A wire network of six cells at flux 3/10 per square

1 2 ·
3 4 5
3 4 6

Equal digits mark the unit squares of one cell, and thin wires follow the cells' outlines. With f = 3/10 flux quanta per square, bound the lowest eigenvalue λ of (−i d/ds − a)², where a is the vector potential along a wire and junctions are Kirchhoff. In a superconductor, λ sets the Little–Parks shift of Tc.

Bounds are rounded outwards (lower ones down, upper ones up). Percentages come from the printed bounds.

From the picture's lower left corner, the junctions are at A(1, 3), B(0, 2), C(1, 2), D(2, 2), E(2, 1), F(3, 1), G(1, 0), H(2, 0). A ring of length P whose flux is δ from an integer costs at least (2πδ/P)². Share out each wire's kinetic energy among rings:

cells enclosed | wires | P | flux | level | share | share×level ≥
1 | AB AC BC | 4 | 3/10 | 9π²/400 | 1/2 | 0.111
2 | AC AD CD | 4 | 3/10 | 9π²/400 | 1/2 | 0.111
3 | BC BG CG | 6 | 3/5 | 4π²/225 | 1/2 | 0.087
4 | CD CG DE EH GH | 6 | 3/5 | 4π²/225 | 1/2 | 0.087
5 | DE DF EF | 4 | 3/10 | 9π²/400 | 1/2 | 0.111
6 | EF EH FH | 4 | 3/10 | 9π²/400 | 1/2 | 0.111
1, 2, 3, 4, 5, 6 | AB AD BG DF FH GH | 12 | 12/5 | π²/225 | 1/2 | 0.021

No wire's shares may exceed 1 in all, and each wire collects share×level from every ring through it. The phase θ is for later.

wire | cells beside it | ℓ | θ = 2πf∫x dy | share used | cost per probability
AB | 1 | 2 | 0 | 1 | 0.111 + 0.021 = 0.132
AC | 1, 2 | 1 | −3π/5 | 1 | 0.111 + 0.111 = 0.222
AD | 2 | 2 | −6π/5 | 1 | 0.111 + 0.021 = 0.132
BC | 1, 3 | 1 | 0 | 1 | 0.111 + 0.087 = 0.198
BG | 3 | 3 | 0 | 1 | 0.087 + 0.021 = 0.108
CD | 2, 4 | 1 | 0 | 1 | 0.111 + 0.087 = 0.198
CG | 3, 4 | 2 | −6π/5 | 1 | 0.087 + 0.087 = 0.174
DE | 4, 5 | 1 | −6π/5 | 1 | 0.087 + 0.111 = 0.198
DF | 5 | 2 | −9π/5 | 1 | 0.111 + 0.021 = 0.132
EF | 5, 6 | 1 | 0 | 1 | 0.111 + 0.111 = 0.222
EH | 4, 6 | 1 | −6π/5 | 1 | 0.087 + 0.111 = 0.198
FH | 6 | 2 | −9π/5 | 1 | 0.111 + 0.021 = 0.132
GH | 4 | 1 | 0 | 1 | 0.087 + 0.021 = 0.108

The cheapest wire bounds the whole, so λ ≥ 0.108, set by BG and GH. From above, London's trial state has constant modulus. If its phase winds (0, 0, 1, 1, 0, 0) times around the cells, its loop currents 2πj obey Kirchhoff's equations, with lengths as resistances and winding − flux as the source:

4j₁ − j₂ − j₃ = −3/10
−j₁ + 4j₂ − j₄ = −3/10
−j₁ + 6j₃ − 2j₄ = 1 − 3/5
−j₂ − 2j₃ + 6j₄ − j₅ − j₆ = 1 − 3/5
−j₄ + 4j₅ − j₆ = −3/10
−j₄ − j₅ + 4j₆ = −3/10

Thus j ≈ (−0.0782, −0.0825, 0.0697, 0.0482, −0.0839, −0.0839), and Σj×(right side) ≈ 0.1457. Times 4π², over the total length 20, this gives λ ≤ 0.2877. The windings (0, 0, 0, 1, 0, 0) give the next-lowest value, 0.4162.

Solving on each wire gives an exact count. The levels below k² number Σ⌊kℓ/π⌋ plus the negative pivots of the Hermitian matrix with diagonal Σ cot kℓ and off-diagonals −Σexp(iθ)/sin kℓ.

Here every kℓ is below π, so only the pivots count.

k | pivots, A to H | count
0.4961 | 3.15, 2.13, 2.91, 3.59, 4.31, 1.83, 1.56, 0.0018 | 0
0.4962 | 3.15, 2.13, 2.91, 3.59, 4.31, 1.83, 1.56, −0.0015 | 1

The count gives 0.246115 ≤ λ ≤ 0.246215. The rings reach 44% of that upper bound, and London's exceeds it by 17%.

The three methods at this and other fields:

flux f | rings' bound, best shares | λ | London's bound | windings
1/20 | 0.0159 | 0.0278 to 0.0279 | 0.0282 | (0, 0, 0, 0, 0, 0)
1/10 | 0.0630 | 0.104 to 0.105 | 0.113 | (0, 0, 0, 0, 0, 0)
1/5 | 0.0915 | 0.188 to 0.189 | 0.205 | (0, 0, 0, 1, 0, 0)
3/10 | 0.116 | 0.246115 to 0.246215 | 0.288 | (0, 0, 1, 1, 0, 0)
2/5 | 0.0715 | 0.238 to 0.239 | 0.434 | (0, 1, 1, 1, 0, 0)
1/2 | 0.125 | 0.207 to 0.208 | 0.401 | (0, 1, 1, 1, 0, 1)